Stability against breakup of an exciton on a neutral donor with hole mass 1 and electron mass 10

Four point charges move in continuous three-dimensional space, with H = Σ pᵢ²/2mᵢ + Σᵢ<ⱼ qᵢqⱼ/rᵢⱼ and ħ = 1. Particles 1 to 4 have charges +1, −1, −1, +1 and masses ∞, 10, 10, 1. E is the bottom of the spectrum, with identical particles symmetric in space. Labels such as 12 name groups of particles. Is there a bound state, and by how much?

All bounds are rounded outwards (lower ones down, upper ones up), with T and the required −V rounded up. Percentages come from the printed numbers and, except the first trial function's, are rounded down.

By the HVZ theorem the continuum starts at the lowest breakup into two fragments. A trial energy proves binding only against lower bounds on those. A fragment with no attraction counts as 0, and a pair with attraction −g/r and ν = 1/mᵢ + 1/mⱼ has −g²/(2ν). Triples are bounded below by a verified local energy (Barta) or by their pairs. Upper bounds come from Gaussians or from their own breakups. Rounded outwards:
12, 13: g = 1, ν = 0.1, energy −5
24, 34: g = 1, ν = 1.1, energy [−0.4546, −0.4545]
123: [−5.3031, −5.2774], at least 5.5% below its pair 12
124, 134: [−5.0078, −5.0000], not shown to be below its pair 12
234: [−0.5033, −0.5017], at least 10% below its pair 24

The breakups, up to symmetry, are:
fragments | their charges | energy
12 + 34 | 0, 0 | [−5.4546, −5.4545]
123 + 4 | −1, +1 | [−5.3031, −5.2774]
124 + 3 | +1, −1 | [−5.0078, −5.0000]
234 + 1 | −1, +1 | [−0.5033, −0.5017]
14 + 23 | +2, −2 | 0
The lowest is 12 + 34.

A first trial function is exp(−Σ aᵢⱼrᵢⱼ²), with a₁₂ = a₁₃ = 12, a₂₄ = a₃₄ = 0.12 and the rest zero. Its kinetic energy is (3/2)Σaν ≈ (3/2)(2 × 12 × 0.1 + 2 × 0.12 × 1.1) ≈ 4.00. Each ⟨1/r⟩ is √(8/(πΩ)), where Ω is the pair's resistance in a network of conductances aᵢⱼ: Ω₁₂ = Ω₁₃ = 0.08292, Ω₁₄ = 4.208, Ω₂₃ = 0.1650, Ω₂₄ = Ω₃₄ = 4.208. The potential energy is −2 × 5.542 + 0.7779 + 3.929 − 2 × 0.7779 ≈ −7.93. The total, about −3.93, is 28% short of −5.4546.

Sums of such Gaussians, symmetrized and with every aᵢⱼ locally optimized as a random search adds terms, under a growing cap on their widths, give in ball arithmetic the upper bounds U. Margins are relative, and rounded down.
Gaussians | U | margin below −5.4546 | seconds
1 | −4.84 | −11.3% | 0.02
3 | −5.52 | 1.19% | 0.07
8 | −5.69 | 4.31% | 0.3
20 | −5.7353 | 5.14% | 0.9
60 | −5.7457 | 5.33% | 2.2
200 | −5.7464 | 5.34% | 11

U first passes −5.4546 with three Gaussians. The system is bound, by at least 0.291. A separate splitting of H into triples gives E ≥ −6.204, so the binding energy is at most 0.750.

In the last trial state (⟨1/r⟩ is rounded so as to raise the energy, and ⟨r⟩ is uncertified):
pairs | qᵢqⱼ | ⟨1/r⟩ | ⟨r⟩ | ⟨r⟩ of the pair alone
12, 13 | −1 | 6.8640 | 0.267 | 0.150
14 | +1 | 0.89103 | 1.62 | –
23 | +1 | 3.1466 | 0.434 | –
24, 34 | −1 | 0.90111 | 1.62 | 1.65
Its potential energy is thus V ≤ −11.492, and its kinetic energy is found to be T ≤ 26.586/m₂ + 26.586/m₃ + 0.42928/m₄. For other masses the same state, best dilated, gives E ≤ −V²/(4T). That proves binding if it's below each breakup whose fragments don't have opposite charges, since a 1/r tail binds any that do. For example:
change | T | E ≤ | those breakups ≥ | verdict
m₂ × 0.5 | 8.4051 | −3.928 | −5.417 (13 + 24) | undecided
m₂ × 0.9 | 6.0419 | −5.464 | −5.450 (13 + 24) | bound
m₂ × 1.1 | 5.5048 | −5.997 | −5.955 (12 + 34) | bound
m₂ × 2 | 4.4172 | −7.474 | −10.455 (12 + 34) | undecided
m₄ × 0.5 | 6.1758 | −5.346 | −5.239 (12 + 34) | bound
m₄ × 0.9 | 5.7942 | −5.698 | −5.413 (12 + 34) | bound
m₄ × 1.1 | 5.7075 | −5.784 | −5.496 (12 + 34) | bound
m₄ × 2 | 5.5319 | −5.968 | −5.834 (12 + 34) | bound
m₂ and m₃ × 0.5 | 11.064 | −2.984 | −2.917 (12 + 34) | bound
m₂ and m₃ × 0.9 | 6.3373 | −5.209 | −4.950 (12 + 34) | bound
m₂ and m₃ × 1.1 | 5.2631 | −6.273 | −5.959 (12 + 34) | bound
m₂ and m₃ × 2 | 3.0879 | −10.692 | −10.477 (12 + 34) | bound
At the original masses it's enough that −V ≥ 11.198 > √(4 × 5.7465 × 5.4546). The repulsions add up to at most 4.038 and can only raise thresholds, so they could all be 7.2% stronger.

Suppose that only one level of the trial state's symmetry lay below ρ = −5.4546, which isn't proved. With the state's variance of 0.699 and ρ − U ≥ 0.291, Temple's inequality would give E ≥ −5.746404 − 0.699/0.291 ≥ −8.15, no better than −6.204. A further calculation, which weights the residual by the inverse kinetic energy (Lehmann and Goerisch), would give −5.747080. Without the hypothesis, this shows only that some level lies between that value and ρ.